Exactly solvable pieces for the SU(3) Heisenberg model on the line graph of the ruby lattice, J = (1, 1, 1, 1)

SU(3) spins, each with three colours, sit on the infinite line graph of the ruby lattice (a site on each of its bonds, with two sites joined if those bonds meet). Its 2D cell has twelve sites (A1 to A6, B1 to B6), and B5(−1,0) is B5 shifted by (−1,0) cells. Each cell's 36 bonds form four symmetry classes:
class 1, J₁ = 1: A1–B1, A1–B2, A2–B5(−1,0), A2–B6, A3–B1, A3–B2, A4–B3, A4–B4(0,1), A5–B3(0,−1), A5–B4, A6–B5, A6–B6(1,0) (making squares)
class 2, J₂ = 1: A1–B3, A1–B6, A2–B1, A2–B3(−1,0), A3–B4, A3–B5, A4–B2, A4–B6(0,1), A5–B1, A5–B5(0,−1), A6–B2, A6–B4(1,0) (making dodecagons)
class 3, J₃ = 1: A1–A2, A1–A4, A2–A5(−1,1), A3–A5, A3–A6, A4–A6(−1,1) (making hexagons)
class 4, J₄ = 1: B1–B4, B1–B6, B2–B3, B2–B5, B3–B5, B4–B6 (making triangles)
H = Σ J Pᵢⱼ counts each bond once, and Pᵢⱼ swaps two sites' colours. Bound the ground-state energy per site, e.

Decimal bounds are rounded outwards (lower ones down, upper ones up). Gaps and percentages come from the printed numbers.

Let pₖ be the mean of ⟨P⟩ over class k. The classes have 1, 1, 1/2 and 1/2 bonds per site, so e = p₁ + p₂ + (1/2)p₃ + (1/2)p₄. An operator inequality on a small piece, averaged over its symmetry copies, constrains p₁, p₂, p₃ and p₄ in any state. Minimizing e under such constraints gives a lower bound. A piece's sites are numbered as listed. The sum C of all swaps within a set equals Σ (column − row) over the boxes of its Young diagram, which has at most three rows, and subsets' diagrams combine by the Littlewood–Richardson rule. Diagrams are given by row lengths, in the order of the C terms.

Single bonds allow −1 ≤ p₁, p₂, p₃, p₄ ≤ 1, so e ≥ −3, with the optimum p = (−1, −1, −1, −1).

Stars.
(a) On the six-arm star {A1, A2, A4, B1, B2, B3, B6}, P₁₂+P₁₃+P₁₄+P₁₅+P₁₆+P₁₇ = C(1…7) − C(2…7) has minimum −2, at [3,3,1] [3,3] (C = 1, 3), [4,2,1] [4,2] (C = 3, 5) and [5,1,1] [5,1] (C = 7, 9), and next −1. Its bonds 1–4, 1–5 (class 1), 1–6, 1–7 (class 2) and 1–2, 1–3 (class 3) give 2p₁ + 2p₂ + 2p₃ ≥ −2, which the last optimum's −6 violates.
(b) The six-arm star {B1, A1, A2, A3, A5, B4, B6} has the levels of (a). Its bonds 1–2, 1–4 (class 1), 1–3, 1–5 (class 2) and 1–6, 1–7 (class 4) give 2p₁ + 2p₂ + 2p₄ ≥ −2, which the last optimum's −6 violates.
By (a) and (b), e = (1/4)(2p₁ + 2p₂ + 2p₃) + (1/4)(2p₁ + 2p₂ + 2p₄) ≥ −1/2 − 1/2 = −1, now at p = (0, 0, −1, −1).

Simplices.
(c) On the tetrahedron {A1, A2, B1, B6}, P₁₂+P₁₃+P₁₄+P₂₃+P₂₄+P₃₄ = C(1…4) has minimum −2, at [2,1,1], and next 0, at [2,2]. Its bonds 1–3, 2–4 (class 1), 1–4, 2–3 (class 2), 1–2 (class 3) and 3–4 (class 4) give 2p₁ + 2p₂ + p₃ + p₄ ≥ −2, which the last optimum's −2 just meets.
They gain nothing, as p = (0, 0, −1, −1) still satisfies all 4 inequalities kept for these pieces. The others aren't listed here.

Complete multipartite pieces.
(d) On the square {A1, A3, B1, B2} (opposite corners first), P₁₃+P₁₄+P₂₃+P₂₄ = C(1…4) − C(3,4) − C(1,2) has minimum −2, at [2,1,1] [2] [1,1] (C = −2, 1, −1) and [2,2] [2] [2] (C = 0, 1, 1), up to swapping like groups of sites, and next 0, for example at [2,1,1] [1,1] [1,1] (C = −2, −1, −1). Its four bonds of class 1 give 4p₁ ≥ −2, which the last optimum's 0 satisfies.
They gain nothing, as p = (0, 0, −1, −1) still satisfies all 6 inequalities kept for these pieces. The others aren't listed here.

Pieces with weighted inner bonds.
(e) On the 7-site piece {A1, A2, B1, B6, A4, B2, B3}, 3(P₁₂+P₁₃+P₁₄+P₁₅+P₁₆+P₁₇) + P₂₃+P₂₄+P₃₄+P₅₆+P₅₇+P₆₇ = 3C(1…7) − 3C(2…7) + C(5…7) + C(2…4) has minimum −6, at [3,2,2] [3,2,1] [2,1] [1³] (C = −1, 0, 0, −3), [3,3,1] [3,3] [2,1] [2,1] (C = 1, 3, 0, 0) and [4,2,1] [4,2] [2,1] [2,1] (C = 3, 5, 0, 0), up to swapping like groups of sites, and next −3. Its four class-1, four class-2, two class-3 and two class-4 bonds, counted with their weights, give 8p₁ + 8p₂ + 6p₃ + 2p₄ ≥ −6, which the last optimum's −8 violates.
By (b) and (e), e = (1/6)(2p₁ + 2p₂ + 2p₄) + (1/12)(8p₁ + 8p₂ + 6p₃ + 2p₄) ≥ −1/3 − 1/2 = −5/6, now at p = (0, −5/9, −1/9, −4/9).

Trial states give upper bounds.
A group of n sites, antisymmetrized in n colours, has P = −1 inside. Between groups of n and m sites with s colours in common, ⟨P⟩ = s/(nm).
Colour {A1, B1} with 1,2, {A2, B6} with 1,3, {A3, B2} with 1,3, {A4, B3} with 2,3, {A5, B5(0,−1)} with 1,2 and {A6, B4(1,0)} with 2,3, and repeat in every cell. Then p₁ = (4 × (−1) + 7 × 1/4 + 1/2)/12 = −7/48, p₂ = (2 × (−1) + 9 × 1/4 + 1/2)/12 = 1/16, p₃ = (5 × 1/4 + 1/2)/6 = 7/24 and p₄ = 1/4, so e ≤ 3/16 = 0.1875.
Colour {A1, A4, B3} with 1,2,3, {A2, B1, B6} with 1,2,3, {A3, A5, B4} with 1,2,3 and {A6, B2, B5} with 1,2,3, and repeat in every cell. Then p₁ = (4 × (−1) + 8 × 1/3)/12 = −1/9, p₂ = (4 × (−1) + 8 × 1/3)/12 = −1/9, p₃ = (2 × (−1) + 4 × 1/3)/6 = −1/9 and p₄ = (2 × (−1) + 4 × 1/3)/6 = −1/9, so e ≤ −1/3 < −0.3333.
Random colours have e = 1, and the second state gains 4/3 on that.

Each row keeps the pieces above it, except in the last column. Gaps run from the exact fractions above to the −1/3 of the second state, relative to that gain.
pieces added | inequalities kept for these pieces (the strongest for each left side) | e ≥ | gap | e ≥ from these and single bonds
single bonds | 8 | −3.0000 | 200% | −3.0000
stars | 27 | −1.0000 | 50% | −1.0000
simplices | 4 | −1.0000 | 50% | −1.0000
complete multipartite pieces | 6 | −1.0000 | 50% | −1.5000
pieces with weighted inner bonds | 97 | −0.8334 | 38% | −0.8871
The last column also rests on:
  2p₂ + p₃ + p₄ ≥ −2, from equal weights on the square {A1, B1, A2, B6} (opposite corners first)
  4p₁ + 4p₂ + p₃ + 6p₄ ≥ −5, from weights 2 (1–2, 1–3, 1–4, 1–5, 2–3, 2–4, 2–5) and 1 (4–5) on the 5-site piece {B1, B4, B6, A3, A5}
  8p₁ + 5p₂ + 2p₃ + 3p₄ ≥ −6, from weights 3 (1–2, 1–3, 1–4, 1–5) and 2 (3–4, 3–5, 4–5) on the 5-site piece {B1, A3, A1, A2, B6}
  5p₁ + 8p₂ + 2p₃ + 3p₄ ≥ −6, from weights 3 (1–2, 1–3, 1–4, 1–5) and 2 (3–4, 3–5, 4–5) on the 5-site piece {B1, A5, A1, A2, B6}
  for simplices, e = (1/2)(2p₁ + 2p₂ + p₃ + p₄) ≥ −1
  for complete multipartite pieces, e = (1/4)(4p₁) + (1/2)(2p₂ + p₃ + p₄) ≥ −1/2 − 1 = −3/2
  for pieces with weighted inner bonds, e = (1/31)(4p₁ + 4p₂ + p₃ + 6p₄) + (1/31)(8p₁ + 5p₂ + 2p₃ + 3p₄) + (1/31)(5p₁ + 8p₂ + 2p₃ + 3p₄) + (7/124)(8p₁ + 8p₂ + 6p₃ + 2p₄) ≥ −5/31 − 6/31 − 6/31 − 21/62 = −55/62
Of the inequalities kept in all rows together, 125 aren't printed above, as no bound in the table needs them.

So −0.8334 ≤ e ≤ −0.3333. The second state leaves slack 4/3 in (b) and 10/3 in (e). Multiplied by 1/6 and 1/12, that is 44% and 56% of the gap of 1/2. With e ≤ −1/3, single bonds and the lettered inequalities force p₁ ≥ −0.500.

With unweighted pieces alone, the bound depends on the number of colours as follows:
colours | inequalities that decide | e ≥
2 | p₁ + p₂ + p₄ ≥ 0 (triangle); p₁ + p₂ + p₃ ≥ 0 (triangle) | 0
3 | 2p₁ + 2p₂ + 2p₃ ≥ −2 (six-arm star); 2p₁ + 2p₂ + 2p₄ ≥ −2 (six-arm star) | −1
4 | 2p₁ + 2p₂ + 2p₃ ≥ −3 (six-arm star); 2p₁ + 2p₂ + 2p₄ ≥ −3 (six-arm star) | −3/2
5 | 2p₁ + 2p₂ + 2p₃ ≥ −4 (six-arm star); 2p₁ + 2p₂ + 2p₄ ≥ −4 (six-arm star) | −2
6 | 2p₁ + 2p₂ + 2p₃ ≥ −5 (six-arm star); 2p₁ + 2p₂ + 2p₄ ≥ −5 (six-arm star) | −5/2
8 | p₁ ≥ −1 (bond); p₂ ≥ −1 (bond); p₃ ≥ −1 (bond); p₄ ≥ −1 (bond) | −3